The best order of 5 unequal parallel dipoles in a linear harmonic trap

5 classical particles move on the x axis: 3 of kind A (moment q = 4, trap energy 2x²), 1 of kind B (moment q = 6, trap energy 3x²) and 1 of kind C (moment q = 9, trap energy 4.5x²). A pair at distance r adds qq′/r³. Find the order in the ground state, and enclose its energy E₀.

Bounds, including the cost of other orders, are rounded outwards (lower ones down, upper ones up), and the closest rival's energy down and its slack up. Percentages come from the printed bounds.

Clusters first. Write each trap energy as kx²/2. The k total 27, so Lagrange's identity bounds the trap energy below by Σ_pairs kk′r²/54, and each pair can be minimized alone.
pair | number | energy | best r | minimum
AA | 3 | (8/27)r² + 16/r³ | 2.408 | 2.8640
AB | 3 | (4/9)r² + 24/r³ | 2.408 | 4.2960
AC | 3 | (2/3)r² + 36/r³ | 2.408 | 6.4439
BC | 1 | r² + 54/r³ | 2.408 | 9.6659
So E₀ ≥ 50.47. The sum of a triple's three such pair energies has the minimum (certified as below) AAA 11.345 (×1), ABA 14.520 (×3), ACA 19.084 (×3), ACB 25.198 (×3). Each pair lies in 3 triples, and dividing the total by 3 gives E₀ ≥ 62.58. The 5 clusters of 4, divided by 3, give 75.82.

In a fixed order each pair energy is convex in x′ − x, so it lies above its tangent at trial positions, a constant force 3qq′/r⁴. The particles then decouple. With G the net force on one from the others, minimizing kx²/2 − Gx gives E ≥ E_trial − Σ (kx − G)²/(2k) for that whole order. Take AACBA at −3.19, −1.76, −0.18, 1.51, 3.1. For each later particle, a row gives the distance, the pair energy and the force on that particle.
A₁ | 1.43, 5.472, 11.479 | 3.01, 1.32, 1.316 | 4.7, 0.231, 0.148 | 6.29, 0.064, 0.031
A₂ | 1.58, 9.127, 17.33 | 3.27, 0.686, 0.63 | 4.86, 0.139, 0.086
C₃ | 1.69, 11.188, 19.859 | 3.28, 1.02, 0.933
B₄ | 1.59, 5.971, 11.265
particle | G | kx | slack
A₁ | −12.974 | −12.76 | 0.00572
A₂ | −6.567 | −7.04 | 0.0280
C₃ | −2.146 | −1.62 | 0.0154
B₄ | 9.372 | 9.06 | 0.00811
A₅ | 12.315 | 12.4 | 0.000903
The rows' pair energies sum to 7.087 + 9.952 + 12.208 + 5.971, and the trap adds 52.754. The minimum for AACBA is therefore in [87.913, 87.972].

trial for AACBA | lower | upper | gap/E₀
equal spacing 1.6 from −3.3, matched to the equilibrium | 79.1 | 88.7 | 11%
equilibrium rounded to 0.1 | 86.9 | 88.1 | 1.4%
equilibrium rounded to 0.01 | 87.913 | 87.972 | 0.067%
equilibrium rounded to 0.001 | 87.969566 | 87.969604 | 4.3×10⁻⁵%
Measured from the final upper bound, the cluster bounds leave 43%, 29% and 14%.

The closest rival, AABCA, taken at −3.27, −1.85, −0.43, 1.23, 2.99, has the unbalanced forces −0.127, 0.21, −0.466, 0.472, −0.059, so it can't go below its energy less its slack, 89.333 − 0.039 = 89.294. Certifying all 10 orders (up to reflection) at their equilibria, in interval arithmetic, took 0.01 s.
rank | order | spacings | E, at least
1 | AACBA | 1.44, 1.57, 1.69, 1.59 | 87.969600
2 | AABCA | 1.42, 1.42, 1.67, 1.76 | 89.33
3 | ABACA | 1.57, 1.39, 1.52, 1.75 | 90.37
4 | AACAB | 1.43, 1.57, 1.54, 1.49 | 90.75
5 | AAACB | 1.41, 1.28, 1.51, 1.81 | 92.19
6 | ACAAB | 1.75, 1.50, 1.25, 1.47 | 93.59
7 | AABAC | 1.41, 1.40, 1.36, 1.55 | 96.02
8 | AAABC | 1.40, 1.27, 1.36, 1.70 | 96.39
9 | ABAAC | 1.56, 1.37, 1.23, 1.54 | 97.51
10 | BAAAC | 1.45, 1.23, 1.22, 1.53 | 100.91
The first equilibrium's energy is at most 87.969601. So 87.969600 ≤ E₀ ≤ 87.969601, and the ground state is AACBA. Any inequivalent order costs at least 1.3 more, about 1.5% of E₀.